Two fermions and an impurity in a one-dimensional trap

Two identical fermions A of mass 6 and an atom B of mass 1 move on a continuous line, each in a harmonic trap with ħ = ω = 1. Pairs repel by gδ(x − x′), with g(AB) = 2. E is the third level of odd parity of the internal motion, without the centre of mass's ½.

Bounds are rounded outwards (lower ones down, upper ones up). Gaps come from the printed numbers.

In mass-scaled coordinates this is a plane oscillator, where a pair of reduced mass μ makes a δ line of strength γ = g√μ: 2√(6/7) = 1.8516 for AB. Each ordering fills a wedge of angle φ, with cos²φ = 3 × (6/7)/6² = 1/14 (74.50°) for AAB and cos²φ = (6/7) × (6/7)/1² = 36/49 (31.00°) for ABA. Free levels are 2, 4, 4, 6, 6, 6, 8, 8, …, and hard cores on all three pairs give 1 + 360°/74.50° in AAB, so 4 ≤ E ≤ 5.833.

In the free states with (2, 1) and (0, 3) quanta along and across AA, √π V = 2 × 1.8516 × [[0.3008, 0.1518], [0.1518, 0.8078]] ≈ [[1.114, 0.562], [0.562, 2.991]], with eigenvalues 0.959 and 3.146, so first order estimates 4 + 3.146/√π = 5.775.

Weinstein weakens each line by letting it act on only n Hermite modes. With G their free resolvent, each negative eigenvalue of 1/γ + G(ε) is a level lifted above ε. Take ε = 4.7 and the mode x exp(−x²/2), which leaves 3.2 for the motion across. On one line G = Γ(−1.35)/2Γ(−0.85) = −0.20025. Between lines whose directions differ by θ, √π G = Σⱼ C(2j, j) 4⁻ʲ cos²ʲ⁻¹θ (cos²θ − 2j sin²θ)/(2j + 2 − ε):
AB and the other AB, θ = 180° − 31.00°: −√(36/49) × [−1/2.7 − (5/49)/0.7 − (216/2401)/1.3 − (2430/16807)/3.3 − 0.150/5.3 + …], so the whole series gives G = 0.34714.
On the normalized difference of the AB modes, 1/γ + G = 0.54006 − 0.20025 − 0.34714 ≈ −0.0073. Of three free levels under 4.7, two can stay, so E ≥ 4.7. At 4.75, 0.037 lifts zero of three, too few.

Rayleigh–Ritz with polynomials in each wedge's polar coordinates gives upper bounds. Gaps are relative to the shift from 4, about 0.981.
n | trial functions | lower | upper | gap | time
1 | hard cores | 4.70 | 5.84 | 116% | 40 ms
2 | hard cores | 4.95 | 5.84 | 91% | 50 ms
4 | 40 | 4.98070 | 4.98154 | 0.086% | 70 ms
8 | 84 | 4.981335 | 4.981404 | 0.0070% | 0.095 s
16 | 180 | 4.9813935 | 4.9814030 | 0.00097% | 0.22 s
32 | 288 | 4.9814013 | 4.9814030 | 0.00017% | 0.39 s
So 4.9814013 ≤ E ≤ 4.9814030.

The same methods enclose the other low levels of this symmetry.
level | free | bounds (lower at n = 8) | all cores hard
lowest | 2 | [2.988315, 2.988339] | 1 + 180°/74.50° ≈ 3.416 in AAB
second | 4 | [4.672638, 4.672658] | 3 + 180°/74.50° ≈ 5.416 in AAB
fourth | 6 | [6.055742, 6.055743] | 1 + 180°/31.00° ≈ 6.806 in ABA
fifth | 6 | [6.581673, 6.581728] | 5 + 180°/74.50° ≈ 7.416 in AAB
sixth | 6 | [6.95442, 6.95460] | 3 + 360°/74.50° ≈ 7.832 in AAB

Scaling all couplings:
g(AB) | lower at n = 16 | upper
0.2 | 4.1672283 | 4.1672285
1 | 4.6544435 | 4.6544475
4 | 5.3014099 | 5.3014147
20 | 5.7691530 | 5.7691531